Contact forces on a line: energy bounds for AAAABB with masses 2 : 3

Particles on a continuous line, at zero total momentum, have H = Σpᵢ²/2mᵢ − Σgᵢⱼ δ(xᵢ − xⱼ), with ħ = 1, masses m_A = 2 and m_B = 3, and couplings g_AA = 1, g_AB = 4 and g_BB = 2. Like particles are bosons. Bound the bottom E of the spectrum of AAAABB, and test its stability.

Bounds given as decimals are rounded outwards (lower ones down, upper ones up), and decimal values of ε down. Percentages come from the printed numbers.

Pairs. If the kinetic energy is shared out as Σaᵢⱼpᵢⱼ², with pᵢⱼ conjugate to xᵢ − xⱼ, each attractive pair contributes at least −g²/4a. With μ the reduced mass, the naive a = 1/(10μ) drops the pairs' overall motion, and Hall and Post's a = (mᵢ + mⱼ)/(2μΣm) does not. Their optimized version also mixes spectators' momenta into each pᵢⱼ (particles are numbered alphabetically). Percentages are gaps to the best upper bound, relative to its size.
The attractive pairs AA, AB and BB get a = (1/10, 1/12, 1/15) and E ≥ 6 × (−5/2) + 8 × (−48) − 15 = −414 (167%), or a = (1/7, 25/168, 1/7) and E ≥ 6 × (−7/4) + 8 × (−672/25) − 7 = −11627/50 (50%). With p₁₂ = (p₁ − p₂)/2, p₁₅ = (p₁ − p₅)/2 − (7/39)(p₂ + p₃ + p₄) − (3/26)p₆ and p₅₆ = (p₅ − p₆)/2, the shares can be a = (0.060546, 0.20516, 0.090530), rounded down, and E ≥ −191.8 (24%).

Orderings. Cut space into the orderings of the particles, and split each contact's g into shares y and y′ for the two orderings that meet there. In one ordering, give the particles numbers u that step up by y from left to right. Completing the squares |∂ᵢΨ + 2mᵢuᵢΨ|², with Σmu shifted to 0, absorbs those shares and leaves the energy ε = −2[Σmu² − (Σmu)²/Σm], so E ≥ min ε. One choice is y = g/2. Another is Barta's, 2mᵢuᵢ = −∂ᵢ ln ψ for ψ = exp(−Σκᵢⱼ|xᵢ − xⱼ|) with κ = μg, and then ε is ψ's local energy. Mirror images are counted together.
Here κ = 1 (AA), 24/5 (AB) and 3 (BB).
ordering | ε for y = g/2 | 2mu from ψ | its ε
AAAABB | −563/7 | −63/5, −53/5, −43/5, −33/5, 81/5, 111/5 | −5576/25
AAABAB | −1322/7 | −63/5, −53/5, −43/5, 33/5, 3, 111/5 | −4448/25
AAABBA | −797/7 | −63/5, −53/5, −43/5, 33/5, 63/5, 63/5 | −3992/25
AABAAB | −4969/28 | −63/5, −53/5, −3, 1, 3, 111/5 | −3848/25
AABABA | −1718/7 | −63/5, −53/5, −3, 1, 63/5, 63/5 | −3392/25
AABBAA | −125 | −63/5, −53/5, −3, 3, 53/5, 63/5 | −3464/25
ABAAAB | −1025/7 | −63/5, −63/5, −1, 1, 3, 111/5 | −3776/25
ABAABA | −823/4 | −63/5, −63/5, −1, 1, 63/5, 63/5 | −664/5
BAAAAB | −383/4 | −111/5, −3, −1, 1, 3, 111/5 | −4232/25
Halving is limited by AABABA, where u = (0, 1/2, 5/2, 9/2, 13/2, 17/2) and E ≥ −2[331 − 54²/14] = −1718/7 (58%). Barta's choice is limited by AAAABB, and gives E ≥ −5576/25 (44%).

Best shares. Maximizing min ε, with y + y′ ≥ g at each contact, is a convex problem, whose solution is rounded here. The last column compares its multipliers with the orderings' probabilities in the best one-term trial state, each rounded so that they add up to 1.
ordering | y | ε | probability
AAAABB | 0.5, 0.5, 0.5, 3.4, 1 | −156.3 | 0.094 / 0.077
AAABAB | 0.5, 0.5, 2.59, 0.6, 2.25 | −155.8 | 0.116 / 0.104
AAABBA | 0.5, 0.5, 2.89, 1, 1.75 | −156.2 | 0.169 / 0.168
AABAAB | 0.5, 1.87, 1.41, 0.5, 2.47 | −155.9 | 0.121 / 0.120
AABABA | 0.5, 2.09, 1.11, 1.67, 1.53 | −156.2 | 0.180 / 0.193
AABBAA | 0.5, 2.33, 1, 2.33, 0.5 | −155.8 | 0.098 / 0.105
ABAAAB | 1.2, 2.13, 0.5, 0.5, 2.64 | −156.0 | 0.107 / 0.110
ABAABA | 1.36, 1.91, 0.5, 1.91, 1.36 | −155.7 | 0.081 / 0.089
BAAAAB | 2.8, 0.5, 0.5, 0.5, 2.8 | −156.3 | 0.034 / 0.034
So E ≥ −156.3, and with six decimals in y, E ≥ −155.98 (0.48%, 0.09 s).

Upper bounds. The state exp(−Σ c × gap between neighbours) is continuous if each rate c depends only on the two groups that the gap separates, and an ordering then has weight Π1/c, as does its mirror image.
Barta's ψ has c = 63/5 (A|AAABB), 111/5 (B|AAAAB), 116/5 (AA|AABB), 126/5 (AB|AAAB), 192/5 (BB|AAAA), 159/5 (AAA|ABB) and 131/5 (AAB|AAB), and the weighted mean of its ε gives E ≤ −154.2. Rates (13, 21, 24, 26, 35, 31, 27) give −154.76, and a sum of six such terms gives −155.24 (8.2 s).

Result. The same method bounds the fragments, whose energies are the break-up thresholds. For the whole cluster, −155.98 ≤ E ≤ −155.24. The thresholds obey E(AAABB) ≥ −105.60, E(AABB) + E(AA) ≥ −63.84, E(AAAAB) ≥ −62.36 and E(AAAB) + E(AB) ≥ −49.96, and the rest are no lower than the last, so AAAABB is stable by at least 49.